Building a superpotential for the Pöschl–Teller well in two dimensions, one function at a time

In the continuum in two dimensions, H = −∇² + V(r) (ħ = 1, mass ½), with V(r) = −42 sech²(r). Bound the lowest level E with m = 0 and with |m| = 2 by factorizing H. Errors are relative to the binding energy.

Bounds are rounded outwards (lower ones down, upper ones up). Errors come from the printed numbers, unless stated otherwise.

For m = 0 and any φ(r), let A = d/dr − 1/(2r) + φ. On reduced radial functions H = A†A + L, where L = V + φ′ + φ/r − φ², so E ≥ inf L (Barta), as A†A ≥ 0. If the solution of Au = 0 has a finite norm and energy, it gives the upper bound ⟨L⟩. Maximizing inf L is a convex problem. Of 27 candidate terms, each step adds the one that does best and can be rounded and proved in interval arithmetic, with near ties going to the shorter formula. A few of the others, picked by rank, are compared with it, using unrounded and uncertified optima. The tables give each step's bounds, L at a few radii, and the time to round and prove the lower bound. Errors are measured from the middle of the node count's interval.

1. Alone, r/√(1 + r²) leaves an error of 1.9%. Using r/(1 + r²) instead would make it 1.8 times as large, and using r e^(−r²) instead would make it 2.2 times as large. With φ = 5.55r/√(1 + r²), L = 11.1/√(1 + r²) − 30.8025r²/(1 + r²) − 5.55r²/(1 + r²)^(3/2) − 42 sech²(r) ≥ −30.9, tightest at r = 0. Here u = √r exp(−5.55√(1 + r²)).
2. Adding r/(1 + r²) removes 54% of the error. That gain would be 96% as large with r e^(−r²), 19% with e^(−r) and under 1% with 1/r. With φ = 5.5r/√(1 + r²) + 0.4r/(1 + r²), L = 11/√(1 + r²) + 0.8/(1 + r²) − 30.25r²/(1 + r²) − 9.9r²/(1 + r²)^(3/2) − 0.96r²/(1 + r²)² − 42 sech²(r) ≥ −30.59, tightest at r ≈ 0.41. Here u = √r (1 + r²)^(−0.2) exp(−5.5√(1 + r²)).
3. Adding r e^(−4r²) removes 76% of the error. That gain would be 86% as large with r/√(0.25 + r²), under 1% with 1/√r and under 1% with a constant. With φ = 5.5r/√(1 + r²) + 0.7r/(1 + r²) − 0.396r e^(−4r²), L = 11/√(1 + r²) + 1.4/(1 + r²) − 30.25r²/(1 + r²) − 13.2r²/(1 + r²)^(3/2) − 1.89r²/(1 + r²)² − 42 sech²(r) − 0.792e^(−4r²) + 3.168r²e^(−4r²) + 4.356r²e^(−4r²)/√(1 + r²) + 0.5544r²e^(−4r²)/(1 + r²) − 0.156816r²e^(−8r²) ≥ −30.392, tightest at r ≈ 0 and 0.50.
4. Adding r e^(−r²) removes 57% of the error. That gain would be 70% as large with r/(0.25 + r²). With φ = 5r/√(1 + r²) + 2.74r/(1 + r²) − 0.48r e^(−4r²) − 1.438r e^(−r²), φ′ = 5/(1 + r²)^(3/2) − 2.74(1 + r)(r − 1)/(1 + r²)² + 0.48(8r² − 1)e^(−4r²) + 1.438(2r² − 1)e^(−r²) and L ≥ −30.357, tightest at r ≈ 0 and 0.52.
5. Adding r/(0.25 + r²) removes 52% of the error. That gain would be 98% as large with r/√(0.25 + r²). With φ = 4r/√(1 + r²) + 4.8r/(1 + r²) − 0.88r e^(−4r²) − 2.43r e^(−r²) + 0.0873r/(0.25 + r²), φ′ = 4/(1 + r²)^(3/2) − 4.8(1 + r)(r − 1)/(1 + r²)² + 0.88(8r² − 1)e^(−4r²) + 2.43(2r² − 1)e^(−r²) − 0.3492(1 + 2r)(2r − 1)/(1 + 4r²)² and L ≥ −30.343, tightest at r ≈ 0.23 and 0.60.

A validated node count gives −30.3303065 < E < −30.3303063.
step | lower | error | upper | error | L(0.03) | L(0.17) | L(0.36) | L(0.6) | L(1) | time
1 | −30.9 | 1.9% | −30.288 | 0.14% | −30.90 | −30.89 | −30.68 | −29.78 | −27.15 | 30 ms
2 | −30.59 | 0.86% | −30.3213 | 0.030% | −30.20 | −30.34 | −30.57 | −30.31 | −28.33 | 40 ms
3 | −30.392 | 0.20% | −30.3284 | 0.0063% | −30.391 | −30.374 | −30.373 | −30.363 | −29.32 | 0.1 s
4 | −30.357 | 0.088% | −30.33015 | 0.00052% | −30.355 | −30.344 | −30.342 | −30.347 | −29.990 | 0.1 s
5 | −30.343 | 0.042% | −30.330265 | 0.00014% | −30.323 | −30.340 | −30.335 | −30.343 | −30.128 | 0.2 s

Refitting without one term multiplies the final unrounded error by 1.3 (r/√(1 + r²)), 3.9 (r/(1 + r²)), 6.1 (r e^(−4r²)), 3.0 (r e^(−r²)) and 2.1 (r/(0.25 + r²)). At step 5 the dual optimum (uncertified), the lowest-energy distribution that these terms can't rule out, puts probabilities 0.567, 0.426 and 0.007 at r ≈ 0.226, 0.590 and 1.68. Its ⟨r⟩ ≈ 0.391 and ⟨V⟩ ≈ −35.5 compare with the true 0.386 and −35.5.

For |m| = 2, L = V + φ′ + 5φ/r − φ².

1. Alone, r e^(−0.5r) leaves an error of 4.2%. Using r e^(−0.25r²) instead would make it 1.9 times as large, and using r/(1 + r²) instead would make it 3.6 times as large. With φ = 6.02r e^(−0.5r), L = 36.12e^(−0.5r) − 3.01r e^(−0.5r) − 36.2404r²e^(−r) − 42 sech²(r) ≥ −11.64, tightest at r ≈ 0.58 and 2.3.
2. Adding r e^(−0.25r²) removes 68% of the error. That gain would be 73% as large with r/√(4 + r²). With φ = 4r e^(−0.5r) + 1.697r e^(−0.25r²), L = 24e^(−0.5r) − 2r e^(−0.5r) − 16r²e^(−r) − 42 sech²(r) + 10.182e^(−0.25r²) − 0.8485r²e^(−0.25r²) − 13.576r²e^(−0.25r(2 + r)) − 2.879809r²e^(−0.5r²) ≥ −11.32, tightest at r ≈ 0.56 and 1.5.
3. Adding r e^(−r²) removes 65% of the error. That gain would be 97% as large with r/(1 + r²). With φ = 2.6r e^(−0.5r) + 2.66r e^(−0.25r²) + 0.26r e^(−r²), φ′ = 1.3(2 − r)e^(−0.5r) + 1.33(2 − r²)e^(−0.25r²) + 0.26(1 − 2r²)e^(−r²) and L ≥ −11.223, tightest at r ≈ 0.63 and 1.2.

A validated node count gives −11.1711 < E < −11.1710.
step | lower | error | upper | error | L(0.3) | L(0.57) | L(0.83) | L(1.1) | L(2) | time
1 | −11.64 | 4.2% | u ∉ L² | – | −10.54 | −11.63 | −11.24 | −10.75 | −11.51 | 20 ms
2 | −11.32 | 1.3% | u ∉ L² | – | −10.76 | −11.31 | −11.13 | −11.09 | −10.68 | 40 ms
3 | −11.223 | 0.47% | u ∉ L² | – | −10.793 | −11.211 | −11.201 | −11.220 | −9.33 | 80 ms

At step 3 the dual optimum (uncertified), the lowest-energy distribution that these terms can't rule out, puts probabilities 0.574 and 0.426 at r ≈ 0.627 and 1.16. Its ⟨r⟩ ≈ 0.854 and ⟨V⟩ ≈ −22.5 compare with the true 0.856 and −22.5.